Spectral gap of a quantum graph with 14 vertices and 22 wires

The wires are DF, DM, EM, GI, JM of length 1; AB, AG, AK, BC, BE, CD, CN, DL, FG, FH, HJ, HK, JL of length 2; EL, FI, FJ, JK of length 4. The Hamiltonian is −d²/dx², with ψ continuous and outgoing slopes that add up to zero at each vertex, so λ₁ = 0. Bound the gap λ₂. Does deleting a wire raise it or lower it?

Bounds are rounded outwards (lower ones down, upper ones up). Percentages and ratios come from the printed bounds.

Cutting CN disconnects the graph, so rearrangement compares it only with an interval of the same length 47 (Nicaise): λ₂ ≥ π²/2209 ≥ 0.00446.

From above, take ψ linear on each wire, with A = −2, B = 5, C = 9, D = 2, E = 4, F = −3, G = −6, H = −3, I = −7, J = 0, K = −4, L = 3, M = 2, N = 12.

wire | ℓ | ∫ψ′² | ∫ψ | ∫ψ²
AB | 2 | 49/2 | 3 | 38/3
AG | 2 | 8 | −8 | 104/3
AK | 2 | 2 | −6 | 56/3
BC | 2 | 8 | 14 | 302/3
BE | 2 | 1/2 | 9 | 122/3
CD | 2 | 49/2 | 11 | 206/3
CN | 2 | 9/2 | 21 | 222
DF | 1 | 25 | −1/2 | 7/3
DL | 2 | 1/2 | 5 | 38/3
DM | 1 | 0 | 2 | 4
EL | 4 | 1/4 | 14 | 148/3
EM | 1 | 4 | 3 | 28/3
FG | 2 | 9/2 | −9 | 42
FH | 2 | 0 | −6 | 18
FI | 4 | 4 | −20 | 316/3
FJ | 4 | 9/4 | −6 | 12
GI | 1 | 1 | −13/2 | 127/3
HJ | 2 | 9/2 | −3 | 6
HK | 2 | 1/2 | −7 | 74/3
JK | 4 | 4 | −8 | 64/3
JL | 2 | 9/2 | 3 | 6
JM | 1 | 4 | 1 | 4/3
all | 47 | 131 | 6 | 2564/3

With its mean removed, λ₂ ≤ 131/(2564/3 − 6²/47) = 18471/120400 ≤ 0.1535.

On all such functions, ∫ψ′² − 0.15∫ψ² has the diagonal (1.2, 1.2, 1.2, 2.7, 1.4, 1.85, 1.75, 1.2, 1, 1.85, 0.85, 0.85, 2.85, 0.4) and the off-diagonals −1.025 for ℓ = 1, −0.55 for ℓ = 2 and −0.35 for ℓ = 4. Of its pivots 1.20, 0.948, 0.881, 2.36, 0.948, 1.40, 1.09, 0.931, −0.526, 1.78, 0.874, 0.586, 0.896, 0.014, one is negative, so these functions' gap exceeds 0.15. The rest of a general ψ vanishes at the vertices, adds its energy without a cross term, and costs at least π²/16. By Cauchy–Schwarz, 1/λ₂ ≤ 1/0.15 + 16/π², so λ₂ ≥ 0.1206. Dividing the wires into equal elements, the same two arguments give:

length | nodes | lower | upper | width/upper | time
1 | 39 | 0.1396 | 0.1417 | 1.5% | 2 ms
1/2 | 86 | 0.13991 | 0.14042 | 0.36% | 5 ms
1/4 | 180 | 0.13998 | 0.14011 | 0.093% | 20 ms
1/8 | 368 | 0.139997 | 0.140029 | 0.023% | 0.1 s

On a wire of length ℓ, a solution of energy k² is fixed by its end values, which allows an exact count. The number of levels below k² is Σ⌊kℓ/π⌋ plus the number of negative Gaussian pivots of the vertex matrix with diagonal Σ cot kℓ and off-diagonals −1/sin kℓ.

Here every kℓ is below π, so only the pivots count.

k | pivots, A to N | count
0.37416 | 3.23, 2.56, 2.39, 6.34, 2.52, 3.65, 2.95, 2.50, −1.57, 4.64, 2.03, 1.46, 1.94, 0.00015 | 1
0.37417 | 3.23, 2.56, 2.39, 6.34, 2.52, 3.65, 2.95, 2.50, −1.57, 4.64, 2.03, 1.46, 1.93, −1.4×10⁻⁵ | 2

The count alone gives 0.1399957 ≤ λ₂ ≤ 0.1400032, and its lower bound is 31 times the first one. The elements' best lower bound is sharper, so in all 0.139997 ≤ λ₂ ≤ 0.1400032.

Deleting a wire removes both a connection and some length. The same count is repeated for each wire that lies on a loop.

deleted | trial ψ at its vertices | new λ₂ ≥ | new λ₂ ≤ | change of midpoint
AB | −2, 5 | 0.090055 | 0.090056 | −36%
CD | 9, 2 | 0.084938 | 0.084939 | −39%
DF | 2, −3 | 0.080541 | 0.080542 | −42%
AG | −2, −6 | 0.10611 | 0.10612 | −24%
BC | 5, 9 | 0.11901 | 0.11902 | −15%
FI | −3, −7 | 0.15206 | 0.15207 | +8.6%
JK | 0, −4 | 0.13727 | 0.13728 | −1.9%
FG | −3, −6 | 0.13220 | 0.13221 | −5.6%
FJ | −3, 0 | 0.13715 | 0.13716 | −2.0%
HJ | −3, 0 | 0.12938 | 0.12939 | −7.6%
JL | 0, 3 | 0.12709 | 0.12710 | −9.2%
AK | −2, −4 | 0.11459 | 0.11460 | −18%
EM | 4, 2 | 0.11770 | 0.11771 | −16%
JM | 0, 2 | 0.11714 | 0.11715 | −16%
BE | 5, 4 | 0.12236 | 0.12237 | −13%
DL | 2, 3 | 0.13860 | 0.13861 | −1.0%
EL | 4, 3 | 0.14568 | 0.14569 | +4.1%
GI | −6, −7 | 0.11942 | 0.11943 | −15%
HK | −3, −4 | 0.14224 | 0.14225 | +1.6%
DM | 2, 2 | 0.13975 | 0.13976 | −0.18%
FH | −3, −3 | 0.13842 | 0.13843 | −1.1%

Among these, the largest rise is 8.6%, for FI, and the largest fall is 42%, for DF.